Temple's bound for H₆⁵⁺ as a piece of the body-centred cubic lattice

Nuclei 1–6, each of charge 1, are fixed at (0,1,1), (1,0,0), (1,0,2), (1,2,2), (2,1,1) and (3,2,2), in units of 2.5/√3. An electron in ℝ³, at distances r₁, …, r₆ from them, has H = −½Δ − 1/r₁ − … − 1/r₆ in atomic units. We enclose its ground energy E from a trial function's mean ⟨H⟩ and variance σ².

Bounds are rounded outwards (lower ones down, upper ones up), and gaps come from the printed numbers. Each basis's ⟨H⟩ and Eckart's numerator are rounded up, and ρ and Eckart's denominator down.

The point group is C₁, and no two sites are equivalent. The distances, which the sums use unrounded, are
site | to 1 | to 2 | to 3 | to 4 | to 5 | to 6 | others' charge/distance, summed | ⟨H⟩ in its 1s orbital
1 | 0 | 2.5 | 2.5 | 2.5 | 2.89 | 4.79 | 1.76 | −2.22
2 | 2.5 | 0 | 2.89 | 4.08 | 2.5 | 5 | 1.59 | −2.07
3 | 2.5 | 2.89 | 0 | 2.89 | 2.5 | 4.08 | 1.74 | −2.21
4 | 2.5 | 4.08 | 2.89 | 0 | 2.5 | 2.89 | 1.74 | −2.21
5 | 2.89 | 2.5 | 2.5 | 2.5 | 0 | 2.5 | 1.95 | −2.40
6 | 4.79 | 5 | 4.08 | 2.89 | 2.5 | 0 | 1.40 | −1.89

If ρ is at most the next level, then ⟨(H−E)(H−ρ)⟩ ≥ 0, so E ≥ ⟨H⟩ − σ²/(ρ − ⟨H⟩) once ⟨H⟩ < ρ. Birman–Schwinger with N Sturmian shells on each of the 6 sites and a bounded tail certifies these floors under the first three levels:
N | lowest | second | third | time
2 | −3.63 | −3.57 | −3.56 | 20 ms
4 | −2.71 | −2.35 | −2.30 | 60 ms
6 | −2.65 | −2.24 | −2.18 | 0.3 s
8 | −2.639 | −2.214 | −2.153 | 1.8 s
So take ρ = −2.22.

As a first trial function u, add up
e^(−0.12r₁²) + 5e^(−r₁²);
−e^(−0.12r₂²) + 3e^(−r₂²);
5e^(−r₃²);
5e^(−r₄²);
3e^(−0.12r₅²) + 10e^(−r₅²);
−e^(−0.12r₆²) + 2e^(−r₆²).
With T = −½Δ and V = T − H, normalized u has ⟨T⟩ = 0.570, ⟨V⟩ = 3.029, ‖Tu‖² = 1.186, 2⟨Tu,Vu⟩ = 4.720 and ⟨V²⟩ = 10.294. So ⟨H⟩ is in [−2.460, −2.459] and σ² = ‖Hu‖² − ⟨H⟩² ≈ 1.186 − 4.720 + 10.294 − 6.047, from unrounded integrals, is at most 0.713, which gives E ≥ −2.460 − 0.713/0.239 ≥ −5.45.

Now give each site Gaussians with exponents 0.025×2.5ʲ, j = 0–31 for s, 1–10 for p, 1–6 for d and 2–4 for f; the interval integrals take 15 s. Temple uses the Ritz vector, and Lehmann's bound is Temple's maximized over the basis, which grows in j or in angular momentum, whichever gives the smaller σ². The split is the percentage of σ² within 0.12 of a site, from 0.12 to 1.2, and beyond 1.2 (uncertified).
basis | size | ⟨H⟩ | σ² ≤ | split | Temple | Lehmann | its gap/(−E)
s, j≤3 | 24 | −2.533 | 0.432 | 32/51/17 | −3.92 | −3.82 | 49%
s, j≤6 | 42 | −2.574 | 0.310 | 61/22/17 | −3.45 | −3.33 | 29%
s, j≤10 | 66 | −2.577 | 0.149 | 31/32/37 | −3.00 | −2.91 | 13%
sp, j≤10 | 246 | −2.629 | 0.0456 | 83/7/10 | −2.75 | −2.74 | 4.2%
sp, j≤15 | 276 | −2.6298 | 0.0115 | 35/26/39 | −2.658 | −2.655 | 0.96%
spd, j≤15 | 456 | −2.6321 | 0.00449 | 89/5/6 | −2.643 | −2.643 | 0.41%
spd, j≤20 | 486 | −2.63212 | 0.000939 | 45/25/30 | −2.6344 | −2.6341 | 0.075%
spdf, j≤20 | 612 | −2.63219 | 0.000432 | 93/3/4 | −2.6333 | −2.6333 | 0.042%
spdf, j≤25 | 642 | −2.632196 | 7.57×10⁻⁵ | 60/19/21 | −2.63238 | −2.63235 | 0.0059%
spdf, j≤31 | 678 | −2.6321962 | 3.76×10⁻⁵ | 20/39/41 | −2.632288 | −2.632258 | 0.0023%
In the last row Temple's bound is 3.76×10⁻⁵/0.412 ≈ 9.1×10⁻⁵ under ⟨H⟩, and beats the Sturmian floor −2.639.

Raising the top exponent from 2.3×10⁶ to 2.2×10⁸ divides σ² by 5.7 and lifts Temple's bound by 0.00092, while the unrounded ⟨H⟩ moves by less than 10⁻⁹. A missing cusp costs variance in proportion to (charge × ψ)² at the site. The best ψ has |ψ| = 0.24 at {1}, |ψ| = 0.14 at {2}, |ψ| = 0.24 at {3}, |ψ| = 0.22 at {4}, |ψ| = 0.38 at {5} and |ψ| = 0.061 at {6}, which, counting every site, predicts shares of 17%, 6%, 17%, 15%, 44% and 1%; within 0.12 of the sites, the row spdf, j≤20 has 17%, 6%, 17%, 15%, 44% and 1%.

Leaving out some of the 678 functions moves the two unrounded bounds as follows:
left out | ⟨H⟩ rises by | Lehmann falls by
j>10 | 5.9×10⁻⁶ | 0.086
exponents up to 0.0625 | 2.5×10⁻⁷ | 2.7×10⁻⁶
p | 0.0012 | 0.018
d | 0.0012 | 0.0085
f | 7.6×10⁻⁵ | 0.00081
those on {1} | 0.0066 | 0.0084
those on {2} | 0.0025 | 0.0059
those on {3} | 0.0065 | 0.018
those on {4} | 0.0057 | 0.012
those on {5} | 0.017 | 0.025
those on {6} | 0.00052 | 0.0013

The second level's floor from N = 2, −3.57, is under E itself and can't serve as ρ. With ρ = −2.35 from N = 4, Temple's last gap would be 0.00013 in place of 9.1×10⁻⁵. Lehmann's method with two levels under ρ = −2.16 gives E ≥ −2.632250. Its floor for the second level, with the second Ritz value, puts that level in [−2.20232, −2.20156], which is [0.42987, 0.43069] above E. By Eckart's inequality, at most (⟨H⟩ − E)/(ρ − E) ≤ 5.4×10⁻⁵/0.412 ≤ 0.00014 of the last Ritz vector's squared norm lies outside the true state. Altogether −2.63225 ≤ E ≤ −2.6321962.